Proving Temple's hypothesis for ¹Σ⁺, ³Σ⁺ and ³Π in BeLiH⁶⁺ (line with spacings R and 2R, R = 1 bohr)

Two electrons move in the continuum around fixed nuclei: Be, H and Li lie on a line in that order, with spacings R and 2R, where R = 1. In atomic units Ĥ = h₁ + h₂ + 1/r₁₂, with h = −∇²/2 − 4/r_Be − 1/r_H − 3/r_Li. Energies omit the nuclear repulsion, 4/1 + 3/2 + 12/3 = 9.5. The point group is C∞v, of whose rotations about the z axis only multiples of 45° are used to sort the states. In each of the sectors ¹Σ⁺ (totally symmetric), ³Σ⁺ and ³Π (transforming like x), the levels are E₀ ≤ E₁ ≤ …, with each multiplet counted once. How much repulsion must a bound on E₁ keep for Temple's inequality to bound E₀?

Bounds are rounded outwards (lower ones and ρ down, upper ones up). Gaps and widths come from the printed numbers, and the gaps are rounded up.

For a normalized ψ of K symmetrized correlated Gaussians, λ = ⟨Ĥ⟩ is an upper bound and r = (Ĥ − λ)ψ is the residual. If λ < ρ ≤ E₁, then (Ĥ − E₀)(Ĥ − ρ) ≥ 0, which gives Temple's E₀ ≥ λ − ‖r‖²/(ρ − λ). Even with half its kinetic energy, h is certified to stay above −22. So with T the electrons' kinetic energy and any s > 0, Ĥ + c ≥ (T + s)/2 for c = 44 + s/2. Dividing the product by Ĥ + c discounts the residual's short wavelengths, and gives the weighted bound E₀ ≥ λ − μ(ρ + c)/(ρ − λ) for a certified μ ≥ 2⟨r|(T + s)⁻¹|r⟩. Both norms are rounded up far enough to cover the rounding of λ.

The states of h below −1.99 are counted by the eigenvalues above 1 of its Birman–Schwinger kernel. Expanding that in 1518 Sturmians, with a bound on the rest, shows that eigenvalue number 18 is at most 0.972, so there are only 17: 7×σ + 4×π + δ. Gaussian orbitals |i⟩ approximate those, and 6×σ + δ + 3×π more, marked °, allow for correlation. Bounds on their residuals prove h ≥ Σ eᵢ|i⟩⟨i| − 1.99(1 − P), where P projects on all 31. These are the main ones used below, with their radius about the centre of charge, their mean inverse distance from each kind of centre (which shows where they sit) and their e:

orbital | √⟨r²⟩ | ⟨1/r_Be⟩ | ⟨1/r_H⟩ | ⟨1/r_Li⟩ | e
1σ | 1.30 | 3.99 | 1.03 | 0.34 | −10.026
2σ | 1.80 | 0.34 | 0.52 | 2.97 | −6.357
3σ | 0.999 | 1.08 | 1.70 | 0.53 | −4.793
1π | 1.57 | 1.04 | 0.85 | 0.36 | −3.796
4σ | 2.1 | 1.05 | 0.64 | 0.31 | −3.405
5σ | 1.6 | 0.72 | 0.79 | 0.84 | −3.035
2π | 2.0 | 0.47 | 0.56 | 0.72 | −2.939
6σ | 2.5 | 0.40 | 0.51 | 0.64 | −2.579
3π | 2.3 | 0.54 | 0.56 | 0.57 | −2.256
4π | 2.9 | 0.51 | 0.47 | 0.30 | −2.066
8σ° | 1.9 | 1.61 | 1.08 | 0.41 | −1.642
5π° | 2.1 | 0.72 | 0.56 | 1.27 | −1.198
10σ° | 1.7 | 2.50 | 0.86 | 0.88 | −1.123
7π° | 2.0 | 1.40 | 0.70 | 0.68 | −0.519

Without repulsion a configuration has its bare energy, the sum of its e. A state with an electron outside P is only known to lie above −10.026 − 1.99 = −12.016, a ceiling on every bound from these orbitals. Bazley's projection restores part of the repulsion: by Cauchy–Schwarz, 1/r₁₂ is at least the operator that is (Q r₁₂ Q)⁻¹ on a set Q of configurations and 0 elsewhere, so that replacement lowers every level. A bound is set either by an eigenvalue of the matrix inside Q or by something left outside. Q starts from the lowest two configurations. Each later step adds the lowest one outside if that holds the bound down, and otherwise the one that gains most at that step. The first few give a certificate: with their bare energies D on a diagonal and a rounded matrix M ≥ Q r₁₂ Q, completing squares in D + M⁻¹ − x leaves as many negative ones as there are eigenvalues below x. That is done with the exact M⁻¹ and shown rounded, without terms under 0.0005, and rounding M and x can leave it a little below the table's row for the same configurations. The conclusions use each table's last row, and not these short certificates. Each table also shows how far below λ the two bounds on E₀ fall with that ρ, rounded up.

¹Σ⁺ has 13·14/2 (σ⊗σ) + 7·8/2 (π⊗π) + 2·3/2 (δ⊗δ) = 122 configurations. With K = 128 (15 s), λ = −17.7031863, ‖r‖² = 1.26, s = 10, c = 49 and μ = 3.82×10⁻⁶.

added to Q | its bare energy | ρ set by | ρ | ρ − λ | Temple gap | weighted gap
nothing |  | 1σ 2σ | −16.383 | 1.3201863 | 0.955 | 0.0000944
(1σ)² | −10.026 − 10.026 = −20.052 | 1σ 2σ | −16.383 | 1.3201863 | 0.955 | 0.0000944
1σ 2σ | −10.026 − 6.357 = −16.383 | Q's matrix | −16.049 | 1.6541863 | 0.762 | 0.0000761
1σ 5σ | −10.026 − 3.035 = −13.061 | Q's matrix | −16.047 | 1.6561863 | 0.761 | 0.0000761
2σ 3σ | −6.357 − 4.793 = −11.150 | Q's matrix | −16.046 | 1.6571863 | 0.761 | 0.0000760
1σ 3σ | −10.026 − 4.793 = −14.819 | Q's matrix | −16.045 | 1.6581863 | 0.760 | 0.0000760
1σ 6σ | −10.026 − 2.579 = −12.605 | Q's matrix | −16.044 | 1.6591863 | 0.760 | 0.0000759
all 122 |  | Q's matrix | −16.042 | 1.6611863 | 0.759 | 0.0000758

Dropping the repulsion already gives ρ > λ. For the first three, with x = −16.048:

rows of M | rows of M⁻¹, to four decimals | diagonal of D + M⁻¹ − x
0.550  −0.008  0.071 | 1.8262  0.0012  −0.0618 | −2.1778
−0.008  2.987  −0.178 | 0.0012  0.3365  0.0285 | 0.0015
0.071  −0.178  2.096 | −0.0618  0.0285  0.4816 | 3.4686

The quadratic form is about 3.469(v₃ − 0.018v₁ + 0.008v₂)² − 2.179(v₁ − 0.001v₂)² + 0.0013v₂². Outside Q nothing is below 1σ 3σ at −14.819, so E₁ ≥ −16.048, against the table's −16.047.

³Σ⁺ has 13·12/2 (σ⊗σ) + 7·6/2 (π⊗π) + 2·1/2 (δ⊗δ) = 100 configurations. With K = 256 (43 s), λ = −16.0257557, ‖r‖² = 0.821, s = 10, c = 49 and μ = 1.56×10⁻⁶.

added to Q | its bare energy | ρ set by | ρ | ρ − λ | Temple gap | weighted gap
nothing |  | 1σ 3σ | −14.819 | 1.2067557 | 0.681 | 0.0000442
1σ 2σ | −10.026 − 6.357 = −16.383 | 1σ 3σ | −14.819 | 1.2067557 | 0.681 | 0.0000442
1σ 3σ | −10.026 − 4.793 = −14.819 | Q's matrix | −14.058 | 1.9677557 | 0.418 | 0.0000278
1σ 5σ | −10.026 − 3.035 = −13.061 | Q's matrix | −14.033 | 1.9927557 | 0.412 | 0.0000274
1σ 10σ° | −10.026 − 1.123 = −11.149 | Q's matrix | −14.023 | 2.0027557 | 0.410 | 0.0000273
3σ 4σ | −4.793 − 3.405 = −8.198 | Q's matrix | −14.018 | 2.0077557 | 0.409 | 0.0000272
3σ 8σ° | −4.793 − 1.642 = −6.435 | Q's matrix | −14.014 | 2.0117557 | 0.409 | 0.0000272
all 100 |  | Q's matrix | −13.978 | 2.0477557 | 0.401 | 0.0000267

Dropping the repulsion already gives ρ > λ. For the first three, with x = −14.034:

rows of M | rows of M⁻¹, to four decimals | diagonal of D + M⁻¹ − x
2.987  −0.151  0.179 | 0.3378  0.0321  −0.0229 | −2.0112
−0.151  1.323  −0.375 | 0.0321  0.7989  0.1389 | 0.0139
0.179  −0.375  2.115 | −0.0229  0.1389  0.4994 | 1.4724

The quadratic form is about −2.011(v₁ − 0.016v₂ + 0.011v₃)² + 1.473(v₃ + 0.094v₂)² + 0.0014v₂². Outside Q nothing is below 1σ 4σ at −13.431, so E₁ ≥ −14.034, against the table's −14.033.

³Π has 13·7 (σ⊗π) + 7·2 (π⊗δ) = 105 configurations. With K = 256 (64 s), λ = −12.95780, ‖r‖² = 1.24, s = 10, c = 49 and μ = 3.11×10⁻⁵. This ψ also reaches ³Φ, which Bazley's bound puts above −12.016.

added to Q | its bare energy | ρ set by | ρ | ρ − λ | Temple gap | weighted gap
nothing |  | 1σ 2π | −12.965 | −0.00720 | no bound | no bound
1σ 1π | −10.026 − 3.796 = −13.822 | 1σ 2π | −12.965 | −0.00720 | no bound | no bound
1σ 2π | −10.026 − 2.939 = −12.965 | Q's matrix | −12.557 | 0.40080 | 3.10 | 0.00283
1σ 3π | −10.026 − 2.256 = −12.282 | Q's matrix | −12.544 | 0.41380 | 3.00 | 0.00274
1σ 5π° | −10.026 − 1.198 = −11.224 | Q's matrix | −12.540 | 0.41780 | 2.97 | 0.00272
1σ 7π° | −10.026 − 0.519 = −10.545 | Q's matrix | −12.534 | 0.42380 | 2.93 | 0.00268
1σ 4π | −10.026 − 2.066 = −12.092 | Q's matrix | −12.531 | 0.42680 | 2.91 | 0.00266
all 105 |  | Q's matrix | −12.520 | 0.43780 | 2.84 | 0.00260

In this order it takes two configurations to lift ρ above λ. For the first three, with x = −12.545:

rows of M | rows of M⁻¹, to four decimals | diagonal of D + M⁻¹ − x
1.289  −0.304  −0.069 | 0.8032  0.1049  0.0494 | −0.4738
−0.304  2.633  −0.647 | 0.1049  0.4193  0.1117 | −0.0007
−0.069  −0.647  2.494 | 0.0494  0.1117  0.4313 | 0.6943

The quadratic form is about 0.694(v₃ + 0.071v₁ + 0.161v₂)² − 0.477(v₁ − 0.203v₂)² + 0.0011v₂². Outside Q nothing is below 1σ 4π at −12.092, so E₁ ≥ −12.545, against the table's −12.544.

Below, E₀ is enclosed by λ and the smallest gap. Separate Ritz calculations bound E₁ from above. The width of E₀'s enclosure is given relative to the ionization energy (the ion's ground energy, from a separate trial function, less this level's upper bound: −10.017 + 17.703 = 7.686 for ¹Σ⁺, −10.017 + 16.025 = 6.008 for ³Σ⁺, −10.017 + 12.957 = 2.940 for ³Π).

sector | leading configurations of E₀ → E₁ (uncertified) | E₀ | width | E₁ | E₁ − E₀
¹Σ⁺ | (1σ)² (98%) → 1σ 2σ (over 99%) | [−17.7032621, −17.7031863] | 0.00099% | [−16.042, −16.025] | [1.661, 1.679]
³Σ⁺ | 1σ 2σ (over 99%) → 1σ 3σ (97%) | [−16.0257824, −16.0257557] | 0.00044% | [−13.978, −13.954] | [2.047, 2.072]
³Π | 1σ 1π (90%) → 1σ 2π (87%) | [−12.96040, −12.95780] | 0.088% | [−12.52, −12.495] | [0.437, 0.466]

The second Ritz value of ψ's Gaussians, −15.880 in ¹Σ⁺ and −13.949 in ³Σ⁺, is above E₁ and would be a false ρ. The lowest triplet is ³Σ⁺, as the same methods give ³Π ≥ −12.96040 and at least −12.016 in every other sector.